7 repelling beads joined by 9 springs

Classical beads a to g move in three dimensions. Each of the springs ab, bc, cd, ce, cf, de, dg, ef, fg has the energy r²/2, and each of the 21 pairs of beads adds 1/r, r being their distance. Springs can cross. Enclose the lowest energy E₀.

Bounds are rounded outwards (lower ones down, upper ones up), the best c down, and energies in other dimensions up. Gaps come from the printed bounds.

For any w > 0, 1/r ≥ m(w) − wr²/2 with m = (3/2)w^(1/3), and equality at w = 1/r³. Giving each pair a weight w leaves Σ m(w) plus a quadratic form in the positions, with the matrix Ω = L − L(w), where L is the springs' graph Laplacian and L(w) that of the weights. So Ω ⪰ 0 proves E₀ ≥ Σ m(w).

Equal weights. The degrees are 1, 2, 4, 3, 3, 3, 2, and det(λ − L) = λ(λ − 2)(λ − 3)(λ² − 5λ + 2)(λ² − 8λ + 14). Its lowest nonzero root, 0.43845, must cover the eigenvalue 7w of L(w), so w = 0.06263 (rounded down) and E₀ ≥ 12.50.

Paths. There are 9, 7, 4, 1 pairs at graph distances D = 1, 2, 3, 4. Try w = c/D³. By Cauchy–Schwarz a pair's r² is at most D times the sum of r² along a shortest path, so it loads each spring there by c/D², shared equally among such paths. The loads, divided by c, are
bc: 1 + 4/4 + 4/9 + 1/16 = 2.5069
cd cf: 1 + (11/6)/4 + (3/2)/9 + (1/2)/16 = 1.6563
ab: 1 + 1/4 + 3/9 + 1/16 = 1.6458
dg fg: 1 + (4/3)/4 + (1/2)/9 + (1/2)/16 = 1.4201
ce: 1 + 1/4 + 1/9 = 1.3611
de ef: 1 + (5/6)/4 = 1.2083
Loads up to 1 keep Ω ⪰ 0, so c ≈ 0.3989. The unrounded c gives m ≈ 1.1042, 0.5521, 0.3681, 0.2760 and E₀ ≥ 15.55. Testing Ω directly allows c = 0.5182, for 16.96.

Free weights. E is convex in the Gram matrix of the beads, so its minimum in 6 dimensions is easy to find, and its unrounded distances give the best w, here rounded down.
pairs | D | r | w | m
ab | 1 | 1.161 | 0.638 | 1.29131
bc | 1 | 1.448 | 0.329 | 1.03552
cd cf | 1 | 1.231 | 0.536 | 1.21846
ce | 1 | 1.048 | 0.868 | 1.43086
de ef | 1 | 1.061 | 0.837 | 1.41362
dg fg | 1 | 1.165 | 0.632 | 1.28725
ac | 2 | 2.609 | 0.0563 | 0.57490
bd bf | 2 | 2.566 | 0.0591 | 0.58428
be | 2 | 2.374 | 0.0747 | 0.63173
cg | 2 | 1.964 | 0.131 | 0.76181
df | 2 | 1.298 | 0.457 | 1.15539
eg | 2 | 1.690 | 0.207 | 0.88732
ad af | 3 | 3.699 | 0.0197 | 0.40512
ae | 3 | 3.507 | 0.0231 | 0.42720
bg | 3 | 3.346 | 0.0266 | 0.44777
ag | 4 | 4.486 | 0.011 | 0.33360
Ω has the diagonal 0.232, 0.814, 1.544, 0.459, 0.153, 0.459, 0.36, and exact elimination finds only the positive pivots 0.232, 0.249, 0.165, 0.02, 0.002, 0.003. So E₀ ≥ 18.7948. Weights of 14 digits (<0.01 s) give 18.804142, and with the best of 150 descents in 3D,
18.804142 ≤ E₀ ≤ 18.804143.

Relative to the upper bound, the gap is 34% with equal weights, 17% with paths, 9.8% with the best c and under 0.0001% with free weights. The relaxed optimum spans 3 dimensions (numerically), with Σx² = 15.0, 0.901, 0.843 along its principal axes. The best energies found in 1D (20.8004) and in 2D (19.0804) obey the same bound.